Free energy of the spin-½ anisotropic XY model in a field on the bilayer trellis lattice with two types of bond at T = 6

The infinite bilayer trellis lattice has sites A, B, C and D in each cell (x,y). With a bare letter meaning cell 0, the bonds of type 1 are the translates of A–A(1,0), A–C, A–C(−1,0), A–C(0,−1), B–B(1,0), B–D, B–D(−1,0), B–D(0,−1), C–C(1,0) and D–D(1,0); those of type 2 are the translates of A–B and C–D. Each site has Pauli matrices X, Y, Z, and H is the sum of 2 XᵢXⱼ + YᵢYⱼ over bonds of type 1, −XᵢXⱼ − (1/2) YᵢYⱼ over bonds of type 2 and −Zᵢ over sites. Bound f = −T ln tr e^(−H/T) per site.

Bounds are rounded outwards (lower ones down, upper ones up). Gaps and their scale Δ come from the printed numbers, and Δ is rounded up.

Cover the lattice with copies of a tile of N sites. The product of their Gibbs states gives Nf ≤ −T ln tr e^(−H_tile/T) + ⟨cut bonds⟩ (Gibbs–Bogoliubov).

The tile 1 = A, 2 = B, 3 = C, 4 = D has these levels.
even number of ↓: the characteristic polynomial has the factor E⁴ − 66E² + 801, and the levels are −7.069, −4.004, 0 (×4), 4.004, 7.069
odd number of ↓: −7, (−3 − √17)/2, −2, (3 − √17)/2, (−3 + √17)/2, 2, (3 + √17)/2, 7
With them unrounded, the trace is e^(1.18) + e^(7/6) + e^(0.67) + e^(0.59) + e^(1/3) + … ≈ 20.025, and the cut bonds average zero, so f ≤ −4.4954.

These are the bounds from the tiles found to keep the most squared coupling, with times that leave out that search.
N | bonds kept | f ≤ | time
4 | 4 of 12 | −4.4954 | <0.01 s
8 | 14 of 24 | −4.6948 | 0.02 s

Now order the sites by y, then x, then letter. Give each a shield, a few earlier sites, and let h be its bonds to earlier sites plus its field. By strong subadditivity, f is at least the mean over sites of ⟨h⟩ − T[S(site and shield) − S(shield)]. Each term alone is at least −T ln λmax(R), where R is e^(−h/T) traced over the site.
A has the earlier neighbours C(−1,0), A(−1,0), C(0,−1), and R has eigenvalues 2.164 (×2), 2.176 (×2), 2.323, 2.354, 3.232, 3.237. Its shield then grows by C(1,−1).
B has the earlier neighbours A, D(−1,0), B(−1,0), D(0,−1), and R spans 2.063 to 3.696.
C has the earlier neighbours A, C(−1,0), and R has eigenvalues 2.028, 2.144, 2.496, 2.612. Its shield then grows by C(1,−1), B.
D has the earlier neighbours C, B, D(−1,0), and R has eigenvalues 2.061, 2.064, 2.168, 2.171, 2.349, 2.358, 2.849, 2.852. Its shield then grows by D(1,−1).
So −(3/2) ln(3.237 × 3.696 × 2.612 × 2.852) gives f ≥ −6.74. The Markov entropy decomposition instead minimizes that mean over density matrices that agree wherever their images under H's symmetries overlap, with shields grown to k sites. Its gap to the best tiling's f ≤ −4.6948 is given relative to Δ = 1.17, the most that the best lower bound lets f lie below −T ln 2.
k | unknown averages | f ≥ | gap/Δ | time
2 | 262 | −5.4254 | 62% | 1 s
3 | 300 | −5.4096 | 61% | 0.7 s
4 | 779 | −5.3189 | 53% | 2 s

These are some uncertified averages in the density matrices that attain those bounds.
average | k = 2 | k = 3 | k = 4
⟨XX⟩ on A, A(1,0) | −0.429 | −0.441 | −0.369
⟨YY⟩ on A, A(1,0) | −0.106 | −0.107 | −0.115
⟨XX⟩ on A, C | −0.128 | −0.121 | −0.163
⟨YY⟩ on A, C | −0.107 | −0.089 | −0.093
⟨XX⟩ on A, C(0,−1) | −0.473 | −0.474 | −0.430
⟨YY⟩ on A, C(0,−1) | −0.134 | −0.120 | −0.152
⟨XX⟩ on A, B | 0.452 | 0.458 | 0.420
⟨YY⟩ on A, B | 0.093 | 0.087 | 0.091
⟨Z⟩ on A | 0.120 | 0.120 | 0.123

With translations as the only lattice symmetry, k = 2 gives −5.4853. For comparison, the high-temperature series −T ln 2 − (113/16)T⁻¹ + 9T⁻² − (2311/384)T⁻³ is no bound. It is set beside the bounds on f here.
T | k = 2 ≥ | tiles ≤ | series
24 | −17.021 | −16.791 | −16.915
12 | −9.035 | −8.614 | −8.847
6 | −5.426 | −4.694 | −5.114
3 | −4.116 | −2.975 | −3.657
3/2 | −3.865 | −2.409 | −3.531